Replacing the long-range repulsion in the nonatetraenyl radical by a short-range lower bound

The molecule is C₉H₁₁, with the SMILES [CH2]C=CC=CC=CC=C. Its nine carbons, numbered in that order, have one π orbital each, and the eight bonds are 1–2–…–9. The Hamiltonian is H = −t Σ hᵢⱼ + U Σ nᵢ↑nᵢ↓ + Σ Vᵢⱼ(nᵢ − 1)(nⱼ − 1), where hᵢⱼ = Σσ (c†ᵢσ cⱼσ + h.c.) hops along a bond. Here t = 2.4 eV and U = 8 eV. The geometry is idealized as flat, with bonds of 1.4 Å and 120° angles; 1–2–3–4, 2–3–4–5, 3–4–5–6, 4–5–6–7, 5–6–7–8 and 6–7–8–9 are trans. The last sum has each pair of atoms once. At r Å apart, Vᵢⱼ is the screened form U/(2√(1 + 0.6117r²)) rounded to 0.01 eV, which at the shortest distances gives 2.70 eV at 1.40 Å, 1.87 eV at 2.42 Å and 1.31 eV at 3.70 Å.

E₀ is the lowest energy of this finite Pariser–Parr–Pople model with nine π electrons. How much of the repulsion can a short-range model keep, while staying below it as an operator?

Bounds are rounded outwards (lower ones down, upper ones up), and the uniform repulsion W is rounded down. Errors come from the printed numbers.

Up to one-body terms the repulsion is ½Σᵢⱼ Vᵢⱼnᵢnⱼ, with Vᵢᵢ = U. Its rows for inequivalent atoms are:
atom 1: 8.00, 2.70, 1.87, 1.31, 1.02, 0.82, 0.69, 0.59, 0.52
atom 2: 2.70, 8.00, 2.70, 1.87, 1.31, 1.02, 0.82, 0.69, 0.59
atom 3: 1.87, 2.70, 8.00, 2.70, 1.87, 1.31, 1.02, 0.82, 0.69
atom 4: 1.31, 1.87, 2.70, 8.00, 2.70, 1.87, 1.31, 1.02, 0.82
atom 5: 1.02, 1.31, 1.87, 2.70, 8.00, 2.70, 1.87, 1.31, 1.02

Put xᵢ = nᵢ − 1, so that Σxᵢ = 0; all eigenvalues below are on such neutral vectors. If V − W is positive semidefinite on them, dropping ½x·(V − W)x can only lower the energy. This is Onsager's argument, and it leaves the repulsion W and a one-body potential. The simpler model's ground state, tried in the full H, also gives an upper bound. A uniform on-site W can be as large as V's least eigenvalue, 4.858 eV, whose charge pattern is (0.05, −0.18, 0.34, −0.47, 0.52, −0.47, 0.34, −0.18, 0.05). With W = 4.85 eV, the dropped term's mean in H's numerical ground state is spread over V's eigenvectors as follows.

eigenvalue v | ⟨x²⟩ along it | ½(v − 4.85)⟨x²⟩
4.858 | 0.5481 | 0.002
4.874 | 0.5133 | 0.006
4.987 | 0.4651 | 0.032
5.231 | 0.4351 | 0.083
5.744 | 0.3344 | 0.149
6.576 | 0.1982 | 0.171
8.355 | 0.1153 | 0.202
11.219 | 0.0440 | 0.140

A small semidefinite program then chooses, for each of three ranges, a W that is positive semidefinite on neutral vectors and makes that mean nearly least, and V − W ⪰ 0 is checked exactly after rounding. The table has one entry of each symmetry class where some W isn't 0.

atom or pair | V | W on-site | W up to one bond | W up to two bonds
1 | 8.00 | 5.85 | 6.50 | 6.92
2 | 8.00 | 4.41 | 6.28 | 6.48
3 | 8.00 | 5.01 | 4.95 | 6.34
4 | 8.00 | 4.80 | 5.21 | 5.92
5 | 8.00 | 4.89 | 5.98 | 6.07
1–2 | 2.70 | 0 | 1.25 | 1.45
2–3 | 2.70 | 0 | 0.44 | 1.18
3–4 | 2.70 | 0 | 0.17 | 0.89
4–5 | 2.70 | 0 | 0.63 | 0.82
1–3 | 1.87 | 0 | 0 | 0.64
2–4 | 1.87 | 0 | 0 | 0.25
3–5 | 1.87 | 0 | 0 | 0.31
4–6 | 1.87 | 0 | 0 | 0.24

Each interacting model's energy is certified by Barta's inequality in Lieb's cone of spin-reflection-positive states, in about 0.1 s. The best determinant found gives −14.190 eV, which is 1.609 eV above the last row's upper bound. Errors are measured from that bound, as shares of this correlation energy.

W | largest eigenvalue of V − W | dropped term's mean in H's state | Σ⟨nᵢ↑nᵢ↓⟩ in the simpler model | E₀ ≥ | E₀ ≤ | lower bound's error
none (Hartree) | 11.22 | 7.221 | 2.20 | −25.507 | −13.275 | 603%
uniform on-site | 6.37 | 0.785 | 1.44 | −16.659 | −15.712 | 53%
on-site | 6.25 | 0.647 | 1.42 | −16.508 | −15.726 | 44%
up to one bond | 4.48 | 0.425 | 1.39 | −16.249 | −15.772 | 28%
up to two bonds | 2.40 | 0.139 | 1.35 | −15.943 | −15.795 | 8.9%
all of V | 0.00 | 0.000 | 1.33 | −15.801 | −15.799 | –

Cutting V off in the fluctuations x, while keeping the one-body potential, isn't safe. Taking U alone or U and the bonds' Vᵢⱼ as W leaves least eigenvalues of −3.14 and −3.32 eV in V − W, and gives energies of about −12.839 and −15.657 eV, both above E₀.